A spin-1 Coulomb problem with Rashba coupling, in an in-plane Zeeman field

In effective atomic units, H = ½p² + (S_xp_y − S_yp_x) − 2S_x − 1/r, with spin-1 matrices S. Enclose E, the lowest level with odd parity under x → −x combined with 2S_x² − 1, in the 2D continuum.

Bounds are rounded outwards (lower ones down, upper ones up). Gaps and percentages come from the printed numbers.

Without the attraction, H₀ has the lowest band ½p² − √((p_y − 2)² + p_x²). At its minimum the spin lies along the field, and the energy is E₀ = −1²/2 − 2 = −2.5. Below, a label (m, spin) stands for its normalized projection on the mirror sector, so that m = 0 with +1 has the spinor (|+1⟩ − |−1⟩)/√2.

Absorbing the coupling into a matrix gauge field costs at most (1 + 1)/2, so the diamagnetic inequality gives E ≥ −2 − 1 − 2 = −5. Giving 0.33p² to the attraction puts its lowest level in this sector, n = 1/2, at −2/0.66. Then the band of H₀ − 0.33p² starts at −1²/0.68 − 2 = −59/17. Together, E ≥ −6.5009. From above, the trial function e^(−λr) with n, m, spin = 1/2, 0, +1 has ⟨H⟩ = 0.5λ² − 2λ, and λ = 2 gives E ≤ −2.

To prove E ≥ ε, show that H − ε has no negative eigenvalue. For a share t of the kinetic energy, write H − ε = [t(p² + λ²)/2 − 1/r] + W. The bracket is diagonal in the Sturmians, which are Coulomb functions with the common exponent λ and ⟨1/r⟩ = 1. Its entries are tλn − 1, with n = radial nodes + |m| + ½, so only the first few are negative. If W ≥ 0, then W ≥ WP(PWP)⁻¹PW for any projector P (Aronszajn), and with P on a few Sturmians that leaves a finite matrix. For one function φ, with w = ⟨s, Wφ⟩ on each Sturmian s, the determinant changes sign, so that one negative eigenvalue is lifted, if ⟨φ, Wφ⟩ + Σw²/(tλn − 1) < 0. Sturmians left out of a table have w = 0.

Take t = 0.37, λ = 2.5 and ε = −3.96. Then the band of H₀ − 0.185p² starts at −1²/1.26 − 2 = −176/63. That is at least ε + tλ²/2 = −2.80375, so W ≥ 0. For the single Sturmian φ with n, m, spin = 1/2, 0, +1, which S_x annihilates,
  Wφ = [0.7875/r + 0.835 + (S_xp_y − S_yp_x)]φ.
The table has each operator's element between s and φ at λ = 1. By scaling, w is their sum with the weights 0.835/2.5 = 0.334 and 1, plus 0.7875 for s = φ.
s (n, m, spin) | overlap | S_xp_y − S_yp_x | w | tλn − 1 | w²/(tλn − 1)
1/2, 0, +1 | 1/2 | 0 | 0.9545 | −0.5375 | −1.695
3/2, 0, +1 | −1/2 | 0 | −0.1670 | 0.3875 | 0.07197
3/2, 1, 0 | 0 | 1/2 | 0.5000 | 0.3875 | 0.6452
The last column and ⟨φ, Wφ⟩ = 0.9545 add up to −0.023 < 0. That lifts the bracket's only negative entry, so E ≥ −3.96.

Now P takes all Sturmians with n ≤ N. The upper bound is Rayleigh–Ritz's in the same shells, with its own λ, and both are checked in interval arithmetic.
N | functions | λ | t | lower | upper | gap/binding | seconds, given λ
1/2 | 1 | 2.4 | 0.39 | −3.95 | −2.00 | 4.0 | 0.009
3/2 | 5 | 1.9 | 0.33 | −3.35 | −2.70 | 1.3 | 0.009
5/2 | 12 | 1.9 | 0.24 | −3.10 | −2.927 | 0.35 | 0.01
9/2 | 35 | 1.5 | 0.27 | −2.9929 | −2.9855 | 0.015 | 0.01
13/2 | 70 | 1.5 | 0.269 | −2.98836 | −2.98812 | 4.9e-4 | 0.02
19/2 | 145 | 1.5 | 0.26 | −2.98823278 | −2.98823134 | 2.9e-6 | 0.03
27/2 | 287 | 1.5 | 0.26 | −2.9882320353 | −2.9882320337 | 3.3e-9 | 0.09
The binding energy obeys 0.4882320337 ≤ E₀ − E ≤ 0.4882320353, and relative gaps use its lower end. The earlier lower bounds fall short of the best upper one by 412% (diamagnetic inequality), 719% (shared kinetic energy) and 199% (one-function projection).

Perturbation theory from −2 adds −0.5 (|m| = 1) at second order. Its total, −2.500, is above the best upper bound by 100% of the binding energy.

Keeping only the lowest angular momenta, at N = 13/2 and the same λ, with t searched afresh:
max abs(m) | its weight in ψ at N = 27/2 (uncertified) | lower | upper
0 | 0.3225 | −3.85 | −1.99
1 | 0.4291 | −3.29 | −2.72
2 | 0.1938 | −3.077 | −2.940
3 | 0.0448 | −3.004 | −2.9796
4 | 0.0082 | −2.9906 | −2.9867

The best Ritz function's moments (uncertified), with the first trial's in brackets, are ⟨1/r⟩ ≈ 2.05 (4.00), ⟨r⟩ ≈ 1.16 (0.500), ⟨S_xp_y − S_yp_x⟩ ≈ −1.35 (0) and ⟨S_x⟩ ≈ 0.645 (0).

Varying a factor on the coupling:
factor | E₀ | binding at least | at most
0.3 | −2.045 | 0.26056 | 0.26057
0.7 | −2.245 | 0.38367 | 0.38368
1 | −2.5 | 0.48823 | 0.48824
1.4 | −2.98 | 0.62812 | 0.62814

The sector's lowest level of H + gS_x is concave in g, and its slope is the mean ⟨S_x⟩. So the chords between lower bounds at ±g and E ≤ −2.9882320337 enclose that mean.
g | lower at g | lower at −g | mean ≥ | ≤
0.6 | −2.7053279633 | −3.4556087958 | 0.47 | 0.78
0.06 | −2.9505774430 | −3.0279163912 | 0.627 | 0.662
0.006 | −2.9843737764 | −2.9921106144 | 0.6430 | 0.6465